Temple–Kato bounds from the top down for a quartic-plus-sextic potential on the line

(a) A particle on the line has H = −d²/dx² + V with V = x⁶ + x⁴/2 (ħ²/2m = 1). E₀ < E₁ < … are its levels among even states. Starting from a crude lower bound on E₂, enclose E₁ and then E₀.
(b) As in (a), with V = x⁶ + 2x⁴.

Bounds are rounded outwards (lower ones down, upper ones up), and energy variances are rounded up. Gaps and percentages come from the rounded numbers as printed.

(a) By symmetry all formulas are written for x > 0.

The harmonic potential V₀ = 9x² has levels eₙ = 3(4n + 1). Since
  V − V₀ + 73/8 = x⁶ + x⁴/2 − 9x² + 73/8 = (x² − 3/2)²(x² + 19/8) + (9/8)(x² − 11/6)² ≥ 0
min–max gives E₂ ≥ 27 − 73/8 = 143/8.

Write η for a state's mean energy and σ² for its variance. For χ = (x² − 1/4)φ with φ = e^(−3x²/2), (H − 10)χ = (x⁸ + x⁶/4 − 73x⁴/8 + 29x²/4 − 1/4)φ. Averaging over the normalized φ², ⟨xⁿ⁺²⟩/⟨xⁿ⟩ = (n + 1)/6, so ⟨x²⟩ = 1/6, ⟨x⁴⟩ = 1/12, ⟨x⁶⟩ = 5/72, ⟨x⁸⟩ = 35/432, ⟨x¹⁰⟩ = 35/288, ⟨x¹²⟩ = 385/1728, ⟨x¹⁴⟩ = 5005/10368 and ⟨x¹⁶⟩ = 25025/20736. Then
  ‖χ‖² = ⟨x⁴ − x²/2 + 1/16⟩ = 1/12 − 1/12 + 1/16 = 1/16
  (χ, (H − 10)χ) = ⟨x¹⁰ − 147x⁶/16 + 305x⁴/32 − 33x²/16 + 1/16⟩ = 35/288 − 245/384 + 305/384 − 11/32 + 1/16 = −1/288
  ‖(H − 10)χ‖² = ⟨x¹⁶ + x¹⁴/2 − 291x¹²/16 + 159x¹⁰/16 + 5529x⁸/64 − 2119x⁶/16 + 457x⁴/8 − 29x²/8 + 1/16⟩ = 25025/20736 + 5005/20736 − 37345/9216 + 1855/1536 + 64505/9216 − 10595/1152 + 457/96 − 29/48 + 1/16 = 8635/13824
so η₁ = 10 + (−1/288)/(1/16) = 179/18 and σ₁² = (8635/13824)/(1/16) − (1/18)² < 10. As (H − E₁)(H − 143/8) ≥ 0, E₁ ≥ 179/18 − 10/(143/8 − 179/18) = 89249/10278 > 8.683.

Now E₁ ≥ 17/2 serves in Temple's inequality for the lowest level. For ψ = (1 + x²)φ with φ = e^(−3x²/2), (H − 1)ψ = (x⁸ + 3x⁶/2 − 17x⁴/2 + 5x²)φ. With the same moments,
  ‖ψ‖² = ⟨x⁴ + 2x² + 1⟩ = 1/12 + 1/3 + 1 = 17/12
  (ψ, (H − 1)ψ) = ⟨x¹⁰ + 5x⁸/2 − 7x⁶ − 7x⁴/2 + 5x²⟩ = 35/288 + 175/864 − 35/72 − 7/24 + 5/6 = 41/108
  ‖(H − 1)ψ‖² = ⟨x¹⁶ + 3x¹⁴ − 59x¹²/4 − 31x¹⁰/2 + 349x⁸/4 − 85x⁶ + 25x⁴⟩ = 25025/20736 + 5005/3456 − 22715/6912 − 1085/576 + 12215/1728 − 425/72 + 25/12 = 7615/10368
so η = 1 + (41/108)/(17/12) = 194/153 and σ² = (7615/10368)/(17/12) − (41/153)² < 0.447. Thus E₀ ≥ 194/153 − 0.447/(17/2 − 194/153) > 1.206.

Since E₀ ≤ 194/153, also (H − 194/153)(H − E₁) ≥ 0, and χ gives Kato's E₁ ≤ 179/18 + 10/(179/18 − 194/153) = 11785/1062 < 11.097.

So 1.206 ≤ E₀ ≤ 1.268, a gap of 4.9% of the zero-point energy. Numerically (uncertified) E₀ ≈ 1.2585. On the same scale the lower bound misses it by 4.2%, and the upper by 0.75%. The interval 8.683 ≤ E₁ ≤ 11.097, around the numerical 9.7075, is 29% of the numerical spacing.

(b) The harmonic potential V₀ = 9x² has levels eₙ = 3(4n + 1). Since
  V − V₀ + 25/4 = x⁶ + 2x⁴ − 9x² + 25/4 = x²(x² − 1)² + 4(x² − 5/4)² ≥ 0
min–max gives E₂ ≥ 27 − 25/4 = 83/4.

For χ = (x² − 1/4)φ with φ = e^(−3x²/2), (H − 11)χ = (x⁸ + 7x⁶/4 − 19x⁴/2 + 25x²/4)φ. Averaging over the normalized φ², ⟨xⁿ⁺²⟩/⟨xⁿ⟩ = (n + 1)/6, so ⟨x²⟩ = 1/6, ⟨x⁴⟩ = 1/12, ⟨x⁶⟩ = 5/72, ⟨x⁸⟩ = 35/432, ⟨x¹⁰⟩ = 35/288, ⟨x¹²⟩ = 385/1728, ⟨x¹⁴⟩ = 5005/10368 and ⟨x¹⁶⟩ = 25025/20736. Then
  ‖χ‖² = ⟨x⁴ − x²/2 + 1/16⟩ = 1/12 − 1/12 + 1/16 = 1/16
  (χ, (H − 11)χ) = ⟨x¹⁰ + 3x⁸/2 − 159x⁶/16 + 69x⁴/8 − 25x²/16⟩ = 35/288 + 35/288 − 265/384 + 23/32 − 25/96 = 13/1152
  ‖(H − 11)χ‖² = ⟨x¹⁶ + 7x¹⁴/2 − 255x¹²/16 − 83x¹⁰/4 + 897x⁸/8 − 475x⁶/4 + 625x⁴/16⟩ = 25025/20736 + 35035/20736 − 32725/9216 − 2905/1152 + 10465/1152 − 2375/288 + 625/192 = 25345/27648
so η₁ = 11 + (13/1152)/(1/16) = 805/72 and σ₁² = (25345/27648)/(1/16) − (13/72)² < 14.7. As (H − E₁)(H − 83/4) ≥ 0, E₁ ≥ 805/72 − 14.7/(83/4 − 805/72) > 9.644.

Now E₁ ≥ 19/2 serves in Temple's inequality for the lowest level. For ψ = φ = e^(−5x²/4), (H − 5/2)ψ = (x⁶ + 2x⁴ − 25x²/4)φ. Averaging over the normalized φ², ⟨xⁿ⁺²⟩/⟨xⁿ⟩ = (n + 1)/5, so ⟨x²⟩ = 1/5, ⟨x⁴⟩ = 3/25, ⟨x⁶⟩ = 3/25, ⟨x⁸⟩ = 21/125, ⟨x¹⁰⟩ = 189/625 and ⟨x¹²⟩ = 2079/3125. Then
  (ψ, (H − 5/2)ψ) = ⟨x⁶ + 2x⁴ − 25x²/4⟩ = 3/25 + 6/25 − 5/4 = −89/100
  ‖(H − 5/2)ψ‖² = ⟨x¹² + 4x¹⁰ − 17x⁸/2 − 25x⁶ + 625x⁴/16⟩ = 2079/3125 + 756/625 − 357/250 − 3 + 75/16 = 106719/50000
so η = 5/2 − 89/100 = 161/100 and σ² = 106719/50000 − (89/100)² < 1.35. Thus E₀ ≥ 161/100 − 1.35/(19/2 − 161/100) = 37843/26300 > 1.438.

Since E₀ ≤ 161/100, also (H − 161/100)(H − E₁) ≥ 0, and χ gives Kato's E₁ ≤ 805/72 + 14.7/(805/72 − 161/100) < 12.717.

So 1.438 ≤ E₀ ≤ 1.610, a gap of 11% of the zero-point energy. Numerically (uncertified) E₀ ≈ 1.5291. On the same scale the lower bound misses it by 6.0%, and the upper by 5.3%. The interval 9.644 ≤ E₁ ≤ 12.717, around the numerical 11.3188, is 31% of the numerical spacing. Note that η₁ ≈ 11.1806 lies below E₁, so it is no upper bound.